The third light-hole miniband of a GaAs/AlGaAs superlattice with six layers in 25.5 nm

At zero in-plane momentum, a light hole's envelope u(z) has H = −(d/dz) p (d/dz) + V, with p = (38.1/m) meV nm² for a relative mass m. These model layers repeat without end:

layer | material | d (nm) | V (meV) | m
1 | Al0.4Ga0.6As | 1.5 | 200 | 0.13
2 | GaAs | 7 | 0 | 0.09
3 | Al0.4Ga0.6As | 2 | 200 | 0.13
4 | Al0.1Ga0.9As | 5 | 50 | 0.1
5 | Al0.2Ga0.8As | 2 | 100 | 0.11
6 | GaAs | 8 | 0 | 0.09

Enclose miniband 3 for all Bloch vectors, in meV.

All bounds are rounded outwards (lower ones down, upper ones up). Widths, gaps and percentages come from the printed bounds.

A free (Neumann) cut lets u jump, so it can only lower the levels. A hard (Dirichlet) one forces u = 0, and can only raise them. Neither leaves any dependence on the Bloch vector. Cutting all six interfaces leaves boxes with levels V + p(jπ/d)², from j = 0 if free and j = 1 if hard. Here p ≈ 293.08, 423.33, 293.08, 381.0, 346.36, 423.33 and pπ²/d² ≈ 1286, 85.27, 723.1, 150.4, 854.6, 65.28. Rounded outwards, the free levels start 0, 0, 50, 65 and the hard ones 66, 86, 201, 262.

Cutting through the middles of layers 1, 3 and 5 leaves three wells.

between layers | lowest free levels ≥ | lowest hard levels ≤
1 and 3 | 26.9, 119.0 | 50.2, 203.3
3 and 5 | 71.5, 176.7 | 123.7, 347.9
5 and 1 | 18.2, 86.1 | 41.3, 166.1

Sorted, these put miniband 3 in [71.5, 123.7] and miniband 4 above 86.1, which doesn't separate them.

Each level is certified by a count. A layer's solution with end values u and w gives ⟨H − E⟩ = a(u² + w²) − 2buw, where q = √(|E − V|/p), a = pq cot qd and b = pq/sin qd (hyperbolic if E < V). Adding these forms gives an exact Schur complement, a cyclic matrix in which neighbouring interfaces couple by −b (the last by +b if u is antiperiodic). So the levels below E number Σ ⌊qd/π⌋, over layers with E > V, plus that matrix's negative pivots (Wittrick–Williams).

By Floquet theory the bottom of miniband 3 is the third periodic level. At E = 82.8, with p and q unrounded in the later columns:

layer | E − V | q | qd | a | b
1 | −117.2 | 0.6324 | 0.949 | 250.75 | 168.89
2 | 82.8 | 0.4423 | 3.096 | −4085.02 | 4089.31
3 | −117.2 | 0.6324 | 1.265 | 217.43 | 113.71
4 | 32.8 | 0.2934 | 1.467 | 11.64 | 112.39
5 | −17.2 | 0.2228 | 0.446 | 184.50 | 167.58
6 | 82.8 | 0.4423 | 3.538 | 447.23 | −484.84

From the interface before layer 1, the diagonal is 697.98, −3834.27, −3867.59, 229.07, 196.14, 631.73 and the corner entry 484.84. These rounded entries have pivots 698, −3875, 448, 200, 133, 1.4, of the same signs as the exact ones, so the count is 1 + 1 = 2 and the bottom is above 82.8.

The top of miniband 3 is the third antiperiodic level. At E = 88.3:

layer | E − V | q | qd | a | b
1 | −111.7 | 0.6174 | 0.926 | 248.28 | 170.02
2 | 88.3 | 0.4567 | 3.197 | 3488.40 | −3493.75
3 | −111.7 | 0.6174 | 1.235 | 214.39 | 115.01
4 | 38.3 | 0.3171 | 1.585 | −1.75 | 120.81
5 | −11.7 | 0.1838 | 0.368 | 180.91 | 169.34
6 | 88.3 | 0.4567 | 3.654 | 343.97 | −394.58

From the interface before layer 1, the diagonal is 592.25, 3736.68, 3702.79, 212.64, 179.16, 524.88 and the corner entry −394.58. These rounded entries have pivots 592, 3688, 393, 179, 97.6, −1.1, of the same signs as the exact ones, so the count is 2 + 1 = 3 and the top is below 88.3.

Bisecting on the same count gives the levels for each choice of cut:

cut at | bottom ≥ | top ≤ | excess over the last row's width | time
every interface | 50 | 201 | 2707% | –
every barrier | 71.5 | 123.7 | 870% | 0.5 s
middle of layer 1 only | 80.81 | 89.70 | 65% | 90 ms on average
middle of layer 2 only | 40.7 | 113.7 | 1257% | –
middle of layer 3 only | 80.67 | 89.81 | 70% | –
middle of layer 4 only | 79.2 | 105.6 | 391% | –
middle of layer 5 only | 76.2 | 107.2 | 476% | –
middle of layer 6 only | 43.2 | 111.9 | 1177% | –
no cut | 82.87 | 88.25 | – | 75 ms

The free cut in layer 5 loses about 6.7 at the bottom. Adding γu² just after it and subtracting γu² just before it changes nothing in the uncut crystal, but makes the bound 80.63 at γ = −29, 82.87 at γ = −58 and 72.76 at γ = −120 meV nm. These γ are chosen from the uncut crystal's edge state, as about half, once and twice its p(du/dz)/u ≈ −58.3 there.

With no cut, the bottom is also at most 82.88 and the top at least 88.24, so the width lies in [5.36, 5.38]. Miniband 2 ends in [39.61, 39.62], so the gap below lies in [43.25, 43.27]. Miniband 4 starts in [113.92, 113.93], so the gap above lies in [25.67, 25.69].